Two proposed lower bounds for masses 3, 1 and ∞ and charges −1, −3/4 and 5

In the 3D continuum (ħ = 1), three particles with masses 3, 1 and ∞ and charges −1, −3/4 and 5 have
H = p₁²/6 + p₂²/2 + 3/(4r₁₂) − 5/r₁₃ − 15/(4r₂₃).
E is the bottom of the spectrum, with particle 3 fixed.
Test these claims.
(a) In exp(−15r₁₃ − 15r₂₃/4), H has a mean of −41.9212 and a variance of 5.659. Free particles have energy 0, so by Temple's inequality E ≥ −41.9212 − 5.659/41.9212.
(b) The exact ground state has ⟨1/r₁₂⟩ ≥ 1/(⟨r₁₃⟩ + ⟨r₂₃⟩), and 1s orbitals have ⟨r⟩ = 0.1 and 0.4, so E ≥ −1425/32 + (3/4)/(0.1 + 0.4).

Final and intermediate bounds are rounded outwards (lower ones down, upper ones up) unless marked otherwise, with their coefficients rounded in the safe direction and a claim's variance up. The gap comes from the printed bounds.

1. A trial state. Any state's mean energy bounds E from above. Put r₁₂ = x + y, r₁₃ = x + z, r₂₃ = y + z, with volume r₁₂r₁₃r₂₃ dx dy dz. For the weight exp(−αx − βy − γz), let Π = αβγ. In units of 1/Π³, the overlap (the integral of 1) is 2(α + β + γ)(αβ + αγ + βγ) − 4Π, and the integral of 1/r₁₂ is 2α²β² + (α + β + γ)Π. By parts, ψ = e^(−F) has ⟨p²⟩ = ⟨∇²F⟩/2. Take ψ = exp(−7r₁₃ − 3r₂₃/2).
ψ² has (α, β, γ) = (14, 3, 17), Π = 714 and overlap 2·34·331 − 4·714 = 19652. 1/r₁₂ gives 2·42² + 24276 = 27804, 1/r₁₃ gives 2·238² + 24276 = 137564 and 1/r₂₃ gives 2·51² + 24276 = 29478.
Then p₁² gives 7·137564 = 962948 and p₂² gives (3/2)·29478 = 44217. The kinetic energy is (1/6)·962948 + (1/2)·44217 = 1095599/6 and the net attraction is −(3/4)·27804 + 5·137564 + (15/4)·29478 = 1555019/2.
Multiplying the exponents by λ gives ⟨H⟩ ≤ 9.29167λ² − 39.5638λ. At λ ≈ 2.129, E ≤ −39.5638²/(4·9.29167) ≤ −42.115.

2. A bound that holds. Without 3/(4r₁₂) the ground state is exp(−15r₁₃ − 15r₂₃/4), at −75/2 − 225/32 = −1425/32, and the next level is 675/128 higher. The bare ground state has ⟨r₁₂⟩ = 3/30 + 3/(15/2) − (3·15² + 7·15·(15/4) + 3·(15/4)²)/(2·(75/4)³) ≤ 0.4158, so by Cauchy–Schwarz 3/(4r₁₂) is at least (3/4)/0.4158 times its projector. That lifts this one state and leaves the next level where it is.
E ≥ −1425/32 + min((3/4)/0.4158, 675/128) ≥ −42.728.

3. The claims.
(a) comes to −42.057 (rounded down), and is false: the trial state lies at least 0.058 below it. Temple needs the rest of the spectrum to lie above 0, but a continuum already starts at −75/2.
(b) comes to −43.031 (rounded up). That's true, as E ≥ −42.728, but the argument fails. Those radii belong to the bare orbitals, and nothing here bounds the exact state's.

Result: −42.728 ≤ E ≤ −42.115. The gap is 1.5% of the trial state's total binding, 42.115.